Counting the levels of a Klapisch-type model potential

In the continuum in three dimensions, H = −½∇² + V(r) in atomic units, with V(r) = −(1 + 10e^(−4r) + 2r e^(−2r))/r. For E = −0.01, −0.02 and −0.04, limit the number N(ℓ) of levels below E with angular momentum ℓ, and the total Σ(2ℓ + 1)N(ℓ).

Limits and their constants are rounded outwards to the digits shown (lower ones down, upper ones up), before being turned into whole counts; bounds on q may have an extra margin. The tables' limits and the percentages come from the printed numbers.

In t = ln r, N(ℓ) counts the levels of −d²/dt² − q below −λ², where λ = ℓ + ½ and q = r²(E − V)/0.5. At E = −0.01, q = r(2 − 0.02r + 4r e^(−2r) + 20e^(−4r)), which peaks at r ≈ 50 and vanishes at 100. As q ≤ 50.01 ≤ 7.5², only ℓ ≤ 6 can count (Hardy). Each nodal interval needs its own share of ∫q₊^p dt, where q₊ = max(q, 0) (Bargmann for p = 1, otherwise Glaser–Martin–Grosse–Thirring):
∫q₊ dt ≈ 106.00, times 1/2, gives N ≤ 53.01/λ
∫q₊² dt ≈ 3350.4, times 3/16, gives N ≤ 628.2/λ³
∫q₊⁴ dt ≈ 5714500, times 945/8192, gives N ≤ 659300/λ⁷
∫√q₊ dt ≈ 25.925, times 2/π, gives N ≤ 16.51, as V is monotonic (Calogero–Cohn)
Solvable wells in t, with y ∝ r^b, give both limits. Morse's c + A(2y − y²) has ⌈(√A − √(λ² − c))/|b| − ½⌉ levels. A negative count means none. Interval arithmetic proves:
(a) Aimed at ℓ = 0, y = r/50 allows q ≥ 50(2y − y²), so N ≥ ⌈6.571 − λ⌉.
(b) Aimed at ℓ = 4, y = r/50 allows q ≤ 2.03 + 48(2y − y²), so N ≤ ⌈6.429 − √(λ² − 2.03)⌉ for λ² > 2.03.
(c) Aimed at ℓ = 0, y = (r/50)^(2/3) allows q ≤ 0.01 + 50(2y − y²), so N ≤ ⌈10.107 − 3√(λ² − 0.01)/2⌉.
The table has the three integral limits that depend on λ, which are to be rounded down, and the lettered ones, which are to be rounded up. Then come the range that all the limits prove, Calogero and Cohn's included, and the true N from a validated node count.
ℓ | p=1 | p=2 | p=4 | (a) | (b) | (c) | proved | N
0 | 106.1 | 5030 | 84400000 | 6.07 | none | 9.38 | 7–10 | 8
1 | 35.4 | 187 | 38600 | 5.07 | 5.96 | 7.87 | 6 | 6
2 | 21.3 | 40.3 | 1090 | 4.07 | 4.38 | 6.37 | 5 | 5
3 | 15.2 | 14.7 | 103 | 3.07 | 3.24 | 4.86 | 4 | 4
4 | 11.8 | 6.90 | 17.7 | 2.07 | 2.17 | 3.36 | 3 | 3
5 | 9.64 | 3.78 | 4.34 | 1.07 | 1.12 | 1.86 | 2 | 2
6 | 8.16 | 2.29 | 1.35 | 0.07 | 0.09 | 0.36 | 1 | 1
The total, 141, is bracketed by 7 + 18 + 25 + 28 + 27 + 22 + 13 = 140 and 10 + 18 + 25 + 28 + 27 + 22 + 13 = 143. For ℓ ≤ 6, Bargmann alone allows 723, and all the integrals 342. Numerically, as λ rises from ½, N drops at λ ≈ 0.63, 1.28, 1.69, 2.58, 3.57, 4.57, 5.57 and 6.57. These have Σλ ≈ 26.46 and Σλ³ ≈ 621.7, which are 50% and 99% of their Lieb–Thirring limits, 53.01 and 628.2.

At E = −0.02, q = r(2 − 0.04r + 4r e^(−2r) + 20e^(−4r)), which peaks at r ≈ 25 and vanishes at 50.0. As q ≤ 25.01 ≤ 5.5², only ℓ ≤ 4 can count. The integrals are about 56.000, 850.27, 357330 and 19.421, so N ≤ 28.01/λ, 159.5/λ³, 41230/λ⁷ and 12.37.
(a) Aimed at ℓ = 0, y = r/25 allows q ≥ 25(2y − y²), so N ≥ ⌈4.500 − λ⌉.
(b) Aimed at ℓ = 3, y = r/25 allows q ≤ 2.06 + 23(2y − y²), so N ≤ ⌈4.296 − √(λ² − 2.06)⌉ for λ² > 2.06.
(c) Aimed at ℓ = 0, y = (r/20)^(2/3) allows q ≤ 0.02 + 27(2y − y²), so N ≤ ⌈7.295 − 3√(λ² − 0.02)/2⌉.
ℓ | p=1 | p=2 | p=4 | (a) | (b) | (c) | proved | N
0 | 56.1 | 1280 | 5280000 | 4.00 | none | 6.58 | 4–7 | 6
1 | 18.7 | 47.3 | 2420 | 3.00 | 3.87 | 5.06 | 3–4 | 4
2 | 11.3 | 10.3 | 67.6 | 2.00 | 2.25 | 3.56 | 2–3 | 3
3 | 8.01 | 3.73 | 6.41 | 1.00 | 1.11 | 2.05 | 1–2 | 2
4 | 6.23 | 1.76 | 1.11 | 0.00 | 0.04 | 0.55 | 0–1 | 1
The total, 56, is bracketed by 4 + 9 + 10 + 7 = 30 and 7 + 12 + 15 + 14 + 9 = 57.

At E = −0.04, q = 2r − 0.08r² + 4r²e^(−2r) + 20r e^(−4r), which peaks at r ≈ 12 and vanishes at 25.0. As q ≤ 12.51 ≤ 4.5², only ℓ ≤ 3 can count. The integrals are about 31.000, 225.10, 22494 and 14.826, so N ≤ 15.51/λ, 42.21/λ³, 2595/λ⁷ and 9.44.
(a) Aimed at ℓ = 0, y = r/12 allows q ≥ 12(2y − y²), so N ≥ ⌈2.964 − λ⌉.
(b) Aimed at ℓ = 2, y = r/12 allows q ≤ 2.64 + 10(2y − y²), so N ≤ ⌈2.663 − √(λ² − 2.64)⌉ for λ² > 2.64.
(c) Aimed at ℓ = 0, y = (r/9.1)^(2/3) allows q ≤ 0.04 + 16(2y − y²), so N ≤ ⌈5.500 − 3√(λ² − 0.04)/2⌉.
ℓ | p=1 | p=2 | p=4 | (a) | (b) | (c) | proved | N
0 | 31.1 | 338 | 333000 | 2.46 | none | 4.82 | 3–5 | 4
1 | 10.4 | 12.6 | 152 | 1.46 | none | 3.28 | 2–4 | 2
2 | 6.21 | 2.71 | 4.26 | 0.46 | 0.77 | 1.77 | 1 | 1
3 | 4.44 | 0.99 | 0.41 | −0.54 | −0.43 | 0.26 | 0 | 0
The total, 15, is bracketed by 3 + 6 + 5 = 14 and 5 + 12 + 5 = 22.

Where the rounded working above lands on a short decimal, the bound is taken one unit further out, to allow for the digits not shown.